Quantum free energy of a curved valley at T = 1/3

With ħ and Boltzmann's constant 1, H = (p_x² + p_y²)/2 + V on the whole plane, and V = x² + y² + (1/2)(x² − y)². Bound F = −T ln Z, where Z = tr e^(−H/T).

Bounds are rounded outwards (lower ones down, upper ones up), and the gaps between them come from the printed numbers, unless stated otherwise.

Expanded, V = (1/2)x⁴ − x²y + x² + (3/2)y².

Take a Gaussian state centred at (0, 1/11) with covariances [3/11, 0; 0, 3/11] in position and [12/13, 0; 0, 12/13] in momentum. By Wick, ⟨x⁴⟩ = 27/121, ⟨x²y⟩ = 3/121, ⟨x²⟩ = 3/11 and ⟨y²⟩ = 34/121, so ⟨H⟩ = 12/13 + 27/242 − 3/121 + 3/11 + 51/121 = 5361/3146. The covariances' product has eigenvalues (n + ½)² = 36/143, 36/143, and those Bose occupations give the entropy S = Σ[(n + 1)ln(n + 1) − n ln n] ≈ 0.0257. Any state has ⟨H⟩ − TS ≥ F (Gibbs–Bogoliubov), so F ≤ 1.6956.

Oscillator states |n,m⟩ of frequencies 15/8 and 7/4 about (0, 1/8) have ⟨H⟩ ≈ 0.21333n² + 1.6175n + 1.7321m + 1.6983, whose lowest values are 1.698, 3.430, 3.529, 5.163, 5.261, 5.787. By Peierls's inequality their Boltzmann factors sum to at most Z, so all those with n, m ≤ 17 together give F ≤ 1.6951.

From below, V = (5/4)x² + y² − (1/4)y − 1/32 + P with P = (1/2)(x² − y − 1/4)² ≥ 0. Dropping P lowers every level, and leaves a harmonic well with floor −3/64 at (0, 1/8) and ω² = 2, 5/2. The floor plus Σ T ln(2 sinh(ω/2T)), about −0.04688 + 0.70228 + 0.78765, gives F ≥ 1.4430.

Golden–Thompson, tr e^(A+B) ≤ tr e^A e^B, puts F above its classical value: Z ≤ (T/2π) ∫e^(−V/T). The first factor is 0.05305, and interval arithmetic puts the integral at most 0.8037, so F ≥ 1.0516.

Jensen's inequality for paths about their centroid (Feynman–Hibbs) smears V with variance 1/(12T) = 1/4 into (1/2)x⁴ − x²y + (7/4)x² + (3/2)y² − (1/4)y + 23/32. The same formula then bounds Z from below, with an integral of at least 0.077044, so F ≤ 1.8333.

Another split, picked for its gap in a larger basis, is V = 2x² + y² − y − 1/2 + P with P = (1/2)(x² − y − 1)². Now keep P, and let Π project on the harmonic well's states of few quanta. The levels of ΠHΠ bound F from above. Replacing P by the smaller PΠ(ΠPΠ)⁻¹ΠP (Bazley–Fox) bounds it from below, and changes only finitely many harmonic levels, so the rest sum exactly. Gaps are relative to the estimated mean energy above V's minimum, Δ ≈ 1.70.
quanta | states | F ≥ | F ≤ | gap/Δ | time
1 | 3 | 1.674 | 1.706 | 1.9% | <0.01 s
2 | 6 | 1.679 | 1.691 | 0.71% | <0.01 s
4 | 15 | 1.68194 | 1.68257 | 0.037% | <0.01 s
6 | 28 | 1.68199 | 1.68212 | 0.0076% | 0.01 s
8 | 45 | 1.6820101 | 1.6820169 | 0.00040% | 0.02 s
12 | 91 | 1.6820113 | 1.6820116 | 1.8×10⁻⁵% | 0.04 s
With 15 states the first levels lie in [1.6855, 1.6861], [3.389, 3.398], [3.46, 3.48], [5.07, 5.12], [5.12, 5.19], [5.53, 5.61]. With the first split, 45 states would leave an unrounded gap of 0.0017% of Δ.

These are the bounds on F over a range of temperatures, with each simple method's parameters chosen anew.
T | harmonic: F ≥ | classical: F ≥ | 91 states | Gaussian: F ≤ | Peierls: F ≤ | Hibbs: F ≤
2/3 | 1.294 | 1.207 | [1.584, 1.585] | 1.606 | 1.606 | 1.613
1/3 | 1.443 | 1.051 | [1.682, 1.683] | 1.696 | 1.696 | 1.834
1/6 | 1.450 | 0.752 | [1.685, 1.686] | 1.698 | 1.698 | 2.402
1/12 | 1.451 | 0.490 | [1.685, 1.686] | 1.698 | 1.697 | 4.377